Diffusion coefficient of a lattice gas whose particles have two internal states

Each site of an infinite chain is empty (0) or holds one particle, in state X or Y. Strings of adjacent sites change at these rates:
X0 ⇌ 0X: 1 both ways
XY ⇌ YX: 1 both ways
X ⇌ Y: 1/4 forward, 1/12 back
In equilibrium the sites are independent, and 0, X, Y have probabilities 1/5, 1/5, 3/5. Particles are conserved, so there is no gap: if nothing else is conserved, hydrodynamics predicts that a wave of small wave number k relaxes at the rate Dk². Bound the Green–Kubo coefficient D.

Bounds are rounded outwards (lower ones down, upper ones up). Percentages come from the printed bounds, and the one after “at least” is rounded down.

The density is 4/5, and the particle number's variance per site is χ = 4/25. By the Varadhan–Spohn formula, Dχ is the infimum of ΣPc(d + δG)². The sum is over the forward moves, of probability P, rate c and particle displacement d, and δG is the change in any weighted count G of local patterns. G = 0 gives Dχ ≤ (1/25) = 1/25, so D ≤ 1/4.

Upper bounds. Let N count a pattern, with * for any site. Scaling one count optimally removes b²/A, where b = ΣPc·d·δG and A = ΣPc·δG². For G = N(XY) − N(YX), the flux Pc splits by (d, δG), apart from (0, 0), as (0, −2): 3/625, (0, −1): 29/625, (0, 1): 1/125, (1, 0): 4/625, (1, 1): 12/625, (1, 2): 9/625. The distinct gains from a pattern of up to 3 sites that contains no 0, alone or less its mirror image:
G | b | A | D ≤
N(XY) | 3/125 | 131/1250 | 0.2157
N(XXY) | 3/625 | 0.04491 | 0.2468
N(XYY) | 9/625 | 0.06917 | 0.2313
N(XY) − N(YX) | 6/125 | 94/625 | 0.1543
N(XXY) − N(YXX) | 6/625 | 843/31250 | 0.2287
N(XYY) − N(YYX) | 18/625 | 0.08918 | 0.1919
Together, N(XY) − N(YX) and N(X*Y) − N(Y*X) have A = [[94,−36], [−36,82]]/625 and b = (6/125, 0). The weights −A⁻¹b = (−0.384, −0.168) remove b·A⁻¹b, and give D ≤ 0.1350.

Lower bounds. Take other reversible rates a, of either sign, on the same moves, such that forward minus backward rates in a window equal h(window less its last site) − h(window less its first). Then ΣPa·δG = 0 for every G, and Cauchy–Schwarz gives Dχ ≥ (ΣPad)²/Σ(Pa²/c).
With each rule padded to 2 sites (an odd extra site goes on the right), take a = 1 for X0→0X, 1 for XY→YX, and otherwise 0. Then h = [X], where brackets test a pattern. So Dχ ≥ (1/25)²/(4/25), and D ≥ 1/16.
With each rule padded to 3 sites (an odd extra site goes on the right), take a = 9 for X00→0X0, 9 for X0X→0XX, 9 for X0Y→0XY, 5 for XY0→YX0, 5 for XYX→YXX, 5 for XYY→YXY, 3 for 0XX→0YX, 3 for 0XY→0YY, −3 for XX0→XY0, −3 for YX0→YY0, and otherwise 0. Then h = 9[X*] − 3[XX] − 3[XY] + [YX] + [YY]. So Dχ ≥ (9/25)²/(1068/125), and D ≥ 0.09480.

Optimizing over all patterns, or all such rates, within a window:
sites | independent choices of a | D ≥ | D ≤ | seconds
2 | 1 | 0.06250 | 0.1543 | <0.01
3 | 3 | 0.09482 | 0.1341 | 0.01
4 | 10 | 0.1004 | 0.1279 | 0.07
5 | 28 | 0.1129 | 0.1259 | 0.8
6 | 87 | 0.1159 | – | 0.9

So 0.1159 ≤ D ≤ 0.1259, a width of 7.9% of the upper bound. The uncorrelated estimate G = 0 is too high by at least 98%. With the same rates at other densities (a on 5 sites, G on 4):
density | bound from G = 0 | D ≥ | D ≤
4/13 | 0.2500 | 0.2025 | 0.2069
4/7 | 0.2500 | 0.1568 | 0.1662
12/13 | 0.2500 | 0.08738 | 0.1060
36/37 | 0.2500 | 0.07659 | 0.09679